Order of two Bloch levels at k = (0, 1/2, 0) in a monoclinic lattice with space group Pc

A particle in the infinite continuum has H = −∇² + V, with

V = −0.3 C₁ + 0.3 C₂ + 0.3 C₃ + 0.3 C₄
C₁ = cos x
C₂ = sin x
C₃ = sin x cos y
C₄ = cos(x − z) sin y

The coordinates are the phases bᵢ·r of the cell's reciprocal basis, so ∇² = ∂x² + 0.5∂x∂z + 1.25∂y² + 1.5∂z², with energies in units of ħ²b₁²/2m. Reciprocal vectors G = (h, j, l) have integer entries, and |G|² = h² + 0.5hl + 1.25j² + 1.5l².

At Bloch vector k = (0, 1/2, 0), sector A is odd under (x, y, z) → (x, −y, z + π). Sector B is even under (x, −y, z + π). Bound their lowest levels, E_A and E_B, and Δ = E_B − E_A.

Bounds are rounded outwards (lower ones down, upper ones up). Percentages and bounds on Δ come from the printed numbers.

Term by term V ≥ −(0.3×1 + 0.3×1 + 0.3×1 + 0.3×1) = −1.2, and subdividing the cell proves V ≥ v = −0.807.

Sector A has symmetrized waves of kinetic energy 0.3125, 1.3125, 1.3125, …, of which 13 are needed.

function | kinetic energy t | mean square
f₁ = sin(y/2) | 0.3125 | 1/2
f₂ = sin x sin(y/2) | 1.3125 | 1/4
f₃ = cos x sin(y/2) | 1.3125 | 1/4
f₄ = cos(y/2) cos z | 1.8125 | 1/4
f₅ = cos(x − z) cos(y/2) | 2.3125 | 1/4
f₆ = sin x sin(3y/2) | 3.8125 | 1/4
f₇ = sin 2x sin(y/2) | 4.3125 | 1/4
f₈ = cos 2x sin(y/2) | 4.3125 | 1/4
f₉ = cos(3y/2) cos z | 4.3125 | 1/4
f₁₀ = cos(2x − z) cos(y/2) | 4.8125 | 1/4
f₁₁ = cos(x − z) cos(3y/2) | 4.8125 | 1/4
f₁₂ = sin 2x sin(3y/2) | 6.8125 | 1/4
f₁₃ = cos(2x − z) cos(3y/2) | 7.3125 | 1/4

C₁f₁ = f₃
C₂f₁ = f₂
C₃f₁ = −(1/2) f₂ + (1/2) f₆
C₄f₁ = (1/2) f₅ − (1/2) f₁₁
Vf₁ = 0.15 f₂ − 0.3 f₃ + 0.15 f₅ + 0.15 f₆ − 0.15 f₁₁
C₁f₃ = (1/2) f₁ + (1/2) f₈
C₂f₃ = (1/2) f₇
C₃f₃ = −(1/4) f₇ + (1/4) f₁₂
C₄f₃ = (1/4) f₄ − (1/4) f₉ + (1/4) f₁₀ − (1/4) f₁₃
Vf₃ = −0.15 f₁ + 0.075 f₄ + 0.075 f₇ − 0.15 f₈ − 0.075 f₉ + 0.075 f₁₀ + 0.075 f₁₂ − 0.075 f₁₃

So f₁ has energy θ = 0.3125, and squared couplings (after normalization) w₂ = 0.15²/2 = 0.01125, w₃ = 0.3²/2 = 0.045, w₅ = 0.15²/2 = 0.01125, w₆ = 0.15²/2 = 0.01125 and w₁₁ = 0.15²/2 = 0.01125. Orthogonal to f₁ and f₃, H ≥ t + v ≥ 1.3125 − 0.807 = 0.5055. So E = 0.216 is a lower bound if the Schur complement of H − E on f₁ and f₃ is nonnegative. Each other function lowers that by at most the product of its couplings over t + v − E, which leaves 1/2 × [[a, b], [b, c]], with
a = 0.0965 − 0.01125/0.2895 − 0.01125/1.2895 − 0.01125/2.7895 − 0.01125/3.7895 ≥ 0.0419
c = 0.54825 − 0.0028125/0.7895 − 0.016875/3.2895 − 0.0028125/3.7895 − 0.0028125/5.7895 − 0.0028125/6.2895 ≥ 0.5378
b = −0.15
As a > 0 and ac ≥ b², E_A ≥ 0.216. From above, f₁ + u f₃ has energy (0.3125 − 0.3 u + 0.65625 u²)/(1 + 0.5 u²), and u = 0.29 gives E_A ≤ 0.270.

Sector B starts at t = 0.3125, 1.3125, 1.3125, …, of which 14 are needed.

function | t | mean square
g₁ = cos(y/2) | 0.3125 | 1/2
g₂ = cos x cos(y/2) | 1.3125 | 1/4
g₃ = sin x cos(y/2) | 1.3125 | 1/4
g₄ = sin(y/2) sin z | 1.8125 | 1/4
g₅ = cos(x − z) sin(y/2) | 2.3125 | 1/4
g₆ = cos(3y/2) | 2.8125 | 1/2
g₇ = sin x cos(3y/2) | 3.8125 | 1/4
g₈ = cos 2x cos(y/2) | 4.3125 | 1/4
g₉ = sin 2x cos(y/2) | 4.3125 | 1/4
g₁₀ = sin(3y/2) sin z | 4.3125 | 1/4
g₁₁ = sin(2x − z) sin(y/2) | 4.8125 | 1/4
g₁₂ = cos(x − z) sin(3y/2) | 4.8125 | 1/4
g₁₃ = cos 2x cos(3y/2) | 6.8125 | 1/4
g₁₄ = sin(2x − z) sin(3y/2) | 7.3125 | 1/4

C₁g₁ = g₂
C₂g₁ = g₃
C₃g₁ = (1/2) g₃ + (1/2) g₇
C₄g₁ = (1/2) g₅ + (1/2) g₁₂
Vg₁ = −0.3 g₂ + 0.45 g₃ + 0.15 g₅ + 0.15 g₇ + 0.15 g₁₂
C₁g₃ = (1/2) g₉
C₂g₃ = (1/2) g₁ − (1/2) g₈
C₃g₃ = (1/4) g₁ + (1/4) g₆ − (1/4) g₈ − (1/4) g₁₃
C₄g₃ = (1/4) g₄ + (1/4) g₁₀ + (1/4) g₁₁ + (1/4) g₁₄
Vg₃ = 0.225 g₁ + 0.075 g₄ + 0.075 g₆ − 0.225 g₈ − 0.15 g₉ + 0.075 g₁₀ + 0.075 g₁₁ − 0.075 g₁₃ + 0.075 g₁₄

Here θ = 0.3125, and w₂ = 0.3²/2 = 0.045, w₃ = 0.45²/2 = 0.10125, w₅ = 0.15²/2 = 0.01125, w₇ = 0.15²/2 = 0.01125 and w₁₂ = 0.15²/2 = 0.01125. Keeping g₁ and g₃, with E = 0.1 below 1.3125 − 0.807:
a = 0.2125 − 0.045/0.4055 − 0.01125/1.4055 − 0.01125/2.9055 − 0.01125/3.9055 ≥ 0.0867
c = 0.60625 − 0.0028125/0.9055 − 0.005625/1.9055 − 0.039375/3.4055 − 0.0028125/3.9055 − 0.0028125/5.9055 − 0.0028125/6.4055 ≥ 0.5869
b = 0.225
As a > 0 and ac ≥ b², E_B ≥ 0.1. From above, g₁ + u g₃ has energy (0.3125 + 0.45 u + 0.65625 u²)/(1 + 0.5 u²), and u = −0.41 gives E_B ≤ 0.220.

So far −0.17 ≤ Δ ≤ 0.004, which leaves the order open. Now let P project on a sector's n functions of least kinetic energy, listed above or not. Ritz's upper bound ignores the rest. Schur's lower bound keeps the couplings to them, but lowers V to −0.807 among them. Aronszajn's lowers W = V + 0.807 ≥ 0 to WP(PWP)⁻¹PW, and also bounds the second level, which Temple's inequality needs.

sector | n | Ritz (upper) | Schur | Aronszajn | Temple | (upper − best lower)/splitting | time
A | 1 | 0.32 | 0.14 | 0.16 | −0.16 | 207% | 5 ms
A | 3 | 0.260 | 0.242 | 0.243 | 0.211 | 22% | 4 ms
A | 7 | 0.2534 | 0.2456 | 0.2457 | 0.2290 | 10% | 5 ms
A | 16 | 0.2498 | 0.2464 | 0.2465 | 0.2376 | 4.3% | 5 ms
A | 37 | 0.2470538 | 0.2470462 | 0.2470462 | 0.2469834 | 0.0098% | 8 ms
A | 83 | 0.24704694 | 0.24704667 | 0.24704668 | 0.24704331 | 0.00034% | 18 ms
B | 1 | 0.32 | 0.00 | 0.06 | −0.63 | 337% | 4 ms
B | 3 | 0.184 | 0.165 | 0.166 | 0.131 | 23% | 4 ms
B | 7 | 0.1777 | 0.1682 | 0.1685 | 0.1488 | 12% | 5 ms
B | 16 | 0.1727 | 0.1693 | 0.1694 | 0.1605 | 4.3% | 5 ms
B | 37 | 0.169840 | 0.169826 | 0.169826 | 0.169733 | 0.018% | 9 ms
B | 83 | 0.16982774 | 0.16982746 | 0.16982746 | 0.16982401 | 0.00036% | 22 ms

Hence −0.07721948 ≤ Δ ≤ −0.07721894, and B is lower. Among all the levels at this k (uncertified), E_A is band 2 and E_B is band 1.

First-order perturbation theory gives Δ = 0, missing the splitting. Second order gives 0.3125 − 0.05625/1 − 0.01125/2 − 0.01125/3.5 − 0.01125/4.5 ≈ 0.2449 for A, which is provably too low, by about 2.8% of |Δ|. For B it gives 0.3125 − 0.14625/1 − 0.01125/2 − 0.01125/3.5 − 0.01125/4.5 ≈ 0.1549, which is provably too low, by about 19% of |Δ|.

Against E_A ≈ 0.24705, at n = 7 the Ritz value, 0.25335, is 0.00630 too high and the Schur bound, 0.24564, is 0.00141 too low. The omitted part of the state has mean kinetic energy 4.2 and mean potential −0.14 (uncertified), where the bound assumes −0.807. Giving every omitted function the least of their kinetic energies, 2.8125, makes the Schur bound 0.23937, which multiplies its error by 5.4. Using the floor −1.2 instead makes the Schur bound 0.24452, which multiplies its error by 1.8.